Delsarte–Yudin bounds for 62 pure states on ℂP³ with the frame potential (1 − r²)^(9/2)

N = 62 pure states of a system with 4 levels act as classical particles. Unit vectors x and y have the distance r = √(1 − |⟨x,y⟩|²). The energy E sums (1 − r²)^(9/2) over all 1891 pairs, and E₀ is its minimum. Particles may coincide.

Bounds are rounded outwards (lower ones down, upper ones up). Gaps and the slack on the trial come from the printed bounds.

With t = |⟨x,y⟩|², a pair has f(t) = t^(9/2). The zonal polynomials of ℂP³ are P₁ = (4t − 1)/3, P₂ = (15t² − 10t + 1)/6, P₃ = (56t³ − 63t² + 18t − 1)/10, P₄ = (210t⁴ − 336t³ + 168t² − 28t + 1)/15, P₅ = (792t⁵ − 1650t⁴ + 1200t³ − 360t² + 40t − 1)/21, … By the addition theorem, each structure factor S_k = 1 + (1/31) Σ_pairs P_k(t) is a sum of squares. For h = Σ c_k P_k,
E = 1922 c₀ − 31 h(1) + Σ_pairs (f − h) + 31 Σ_(k≥1) c_k S_k,
so E₀ ≥ 1922 c₀ − 31 h(1) if h ≤ f and c₁, c₂, … ≥ 0. Numerically f = 0.0224 + 0.178 P₁ + 0.367 P₂ + 0.312 P₃ + 0.112 P₄ + 0.0104 P₅ − 0.000787 P₆ + 0.000153 P₇ − (4.30×10⁻⁵) P₈ + … The negative P₆ term rules out h = f.

Linear programs find h, and interval arithmetic proves h ≤ f. The dual optimum (uncertified) gives a particle w partners at each contact point t, and its first negative S_k shows the least degree worth trying next.
degree | t (w) with w ≥ 0.01 | f(t) | lower bound | next S_k ≤ −0.002 (k ≤ 14) | seconds
1 | 0.238 (61) | 0.002 | 2.9 | S₂ = −4.4 | 0.07
2 | 0 (20.6), 0.359 (40.4) | 0, 0.01 | 12.41 | S₃ = −1.3 | 0.07
3 | 0.077 (32.1), 0.416 (28.9) | 1×10⁻⁵, 0.019 | 17.365 | – | 0.04

The best of 300 descents has, numerically, 62 inequivalent sites, with t from 0.0002 to 0.537. Its S_k start 0.00021, 0.0012, 0.013, 1.7, 1.2, 0.71, 0.94, 1.1. Its verified energy gives 17.365 ≤ E₀ ≤ 18.255. Relative to the upper bound, the gap is 84% at degree 1, 32% at 2 and 4.9% at 3.

A short certificate is exactly
h = 0.01799 + 0.1384 P₁ + 0.2512 P₂ + 0.1485 P₃,
with h ≤ f proved on 12 subintervals. It has h(1) = 0.55609 against f(1) = 1, so E₀ ≥ 17.337. Its slack on the trial is 0.918. From unrounded values, the S_k supply 7.5% of that, including S₃ (6.4%). The table shares out the rest, assigning the trial's pairs to the nearest local minimum of f − h.
t | P₁, P₂, P₃ | f | h | pairs | share of slack
0.077 | −0.231, 0.053, 0.004 | 0.00001 | −0.00002 | 1000 | 44.8%
0.416 | 0.221, −0.094, −0.038 | 0.01932 | 0.01932 | 891 | 47.7%

The same h gives E₀ ≥ 0.008995N² − 0.278045N for every N.
N | lower | upper
60 | 15.699 | 16.361
61 | 16.509 | 17.333
62 | 17.337 | 18.255
63 | 18.184 | 19.157
64 | 19.04 | 20.07